Local-energy lower bounds in the triplet M = 0⁺ sector of charges −1, −1, +5/4 with masses 1, 1, ∞ in a plane

Particles 1, 2 and 3 have charges −1, −1, +5/4 and masses 1, 1, ∞, and move in a continuous plane, with 1/r potentials. The first two are identical, with spin ½. With ħ = 1,
H = p₁²/2 + p₂²/2 − 1.25/r₁ − 1.25/r₂ + 1/r₁₂,
where r₁ and r₂ are measured from particle 3.
The triplet M = 0⁺ sector has angular momentum 0, even parity under reflection and antisymmetry in the positions of 1 and 2. Its continuum starts at E∞ = −3.125, the 1s energy of the pair (1, 3). Bound the bottom E₁ of its spectrum from below without knowing any higher level, with gaps relative to the binding energy B = E∞ − E₁.

Bounds and the final range are rounded outwards (lower ends down, upper ends up). Gaps come from the printed numbers.

Barta's inequality. Exchange symmetry forces a node on r₁ = r₂. Take φ = N exp(−S) with N = (r₂² − r₁²), which needn't be normalizable. Writing ψ = φf gives ⟨H⟩ = ∫ |φ|² Σᵢ|∇ᵢf|²/(2mᵢ) + ⟨Hφ/φ⟩, so E₁ is at least the infimum of the local energy Hφ/φ = V + Σᵢ(ΔᵢS − |∇ᵢS|² + 2∇ᵢS·∇ᵢN/N)/(2mᵢ), as the kinetic energy annihilates N. The poles of the potential V cancel if S's slope in each distance is exactly that pair's reduced mass times its attraction, divided by ½ (in a plane) plus the order of N's zero where that pair meets, here 1 × 1.25/0.5 and −0.5 × 1/1.5. That gives S₀ = 2.5r₁ + 2.5r₂ − (1/3)r₁₂ and, with θᵢ the angle at particle i,
Hφ/φ = −229/36 + (5/6) cos θ₁ + (5/6) cos θ₂ + 5/(r₁ + r₂),
whose last term is positive and vanishes far out. The rest is least on a straight line, since a stationary triangle would need all three cosines' coefficients to share a strict sign. With particle 1, 2 or 3 in the middle it is −229/36, −229/36 or −169/36, so E₁ ≥ −229/36. Dropping the repulsion gives −125/36, which is better. From above, 142 Hylleraas terms give E₁ ≤ −3.15078, which sets the scale B ≈ 0.02578.

Cubic corrections. Take S = S₀ + P/(ℓ² + r₁² + r₂²) with ℓ = 4, where the cubic P leaves those slopes unchanged wherever two particles meet. Hφ/φ is concave in P, so the best P solves a convex problem. Its terms were dropped one at a time, always the one least missed on a sample of triangles. The table admits them in the reverse order, and gives the best bound so far:
term added | E₁ ≥ | gap/B
(r₁³ + r₂³) | −5.45 | 89
(r₁ + r₂)(r₁r₂ − r₁₂²) | −4.43 | 50
r₁₂³ | −4.005 | 33
r₁₂² | −3.9 | 29
(r₁² + r₂²) | −3.898 | 29
[r₁r₂(r₁ + r₂ − r₁₂) + r₁₂(r₁² + r₂²)/2] | −3.874 | 28
With all the terms, ℓ = 0.2 gives −4.26, ℓ = 0.4 gives −4.21 and ℓ = 1 gives −4.049.

Certificates. Clearing denominators turns Hφ/φ − E into a polynomial of degree 12, and its Bernstein coefficients are checked to be nonnegative on boxes of size and shape that cover all triangles, however large. With P's coefficients rounded, which can cost a little,
P = −1.3(r₁³ + r₂³) proves E₁ ≥ −5.45;
P = −1.5(r₁³ + r₂³) − 0.13(r₁ + r₂)(r₁r₂ − r₁₂²) proves E₁ ≥ −4.45;
P = 0.56r₁₂² − 2(r₁³ + r₂³) − 0.45r₁₂³ − 0.72(r₁ + r₂)(r₁r₂ − r₁₂²) proves E₁ ≥ −3.936. On a few triangles, the local energy of S₀ compares as follows with that for the last P, whose three parts use the unrounded slopes:
r₁, r₂, r₁₂ | Hφ/φ for S₀ | S's three slopes | V | terms linear in S | quadratic term | Hφ/φ
1, 2, 1 | −4.69 | 2.07, 1.40, −0.139 | −0.875 | 0.953 | −3.226 | −3.148
1, 2, 2 | −3.76 | 2.15, 1.46, −0.0724 | −1.375 | 1.291 | −3.240 | −3.324
1, 5, 4 | −5.53 | 2.29, 0.286, 0.0819 | −1.25 | 0.89 | −2.50 | −2.86
2, 3, 4 | −4.06 | 1.80, 1.02, 0.0694 | −0.79 | −0.06 | −2.30 | −3.15
2, 10, 10 | −5.04 | 2.54, 0.223, 0.0750 | −0.6500 | 0.5436 | −3.2853 | −3.3917
6, 8, 10 | −4.84 | 1.45, 0.568, 0.337 | −0.26 | −0.27 | −1.77 | −2.30

What holds the cubic bound down at ℓ = 4. The dual optimum (uncertified) is a distribution over the triangles where Hφ/φ is least, here with r₁ ≤ r₂. Each row merges nearby triangles and shows the heaviest:
weight | r₁, r₂, r₁₂
52% | infinitely large, as ≈ 0 : 1.00 : 1.00 (flat)
43% | 13.9, 50.2, 64.1 (flat)
3% | 0.17, 2.69, 2.52 (flat)
2% | 0.38, 2.33, 1.95 (flat)
< 1% | all others

Higher degrees. Take S = S₀ + P/(ℓ² + r₁² + r₂²)ⁿ, with P of degree 2n + 1 and ℓ from a coarse scan:
n | coefficients | ℓ | E₁ ≥ | gap/B | seconds
1 | 6 | 4 | −3.874 | 28 | 0.3
2 | 23 | 5 | −3.1904 | 1.5 | 2
3 | 55 | 4 | −3.15668 | 0.23 | 10
4 | 106 | 5 | −3.15309 | 0.090 | 40
So −3.15309 ≤ E₁ ≤ −3.15078. The binding energy lies between 0.02578 and 0.02809.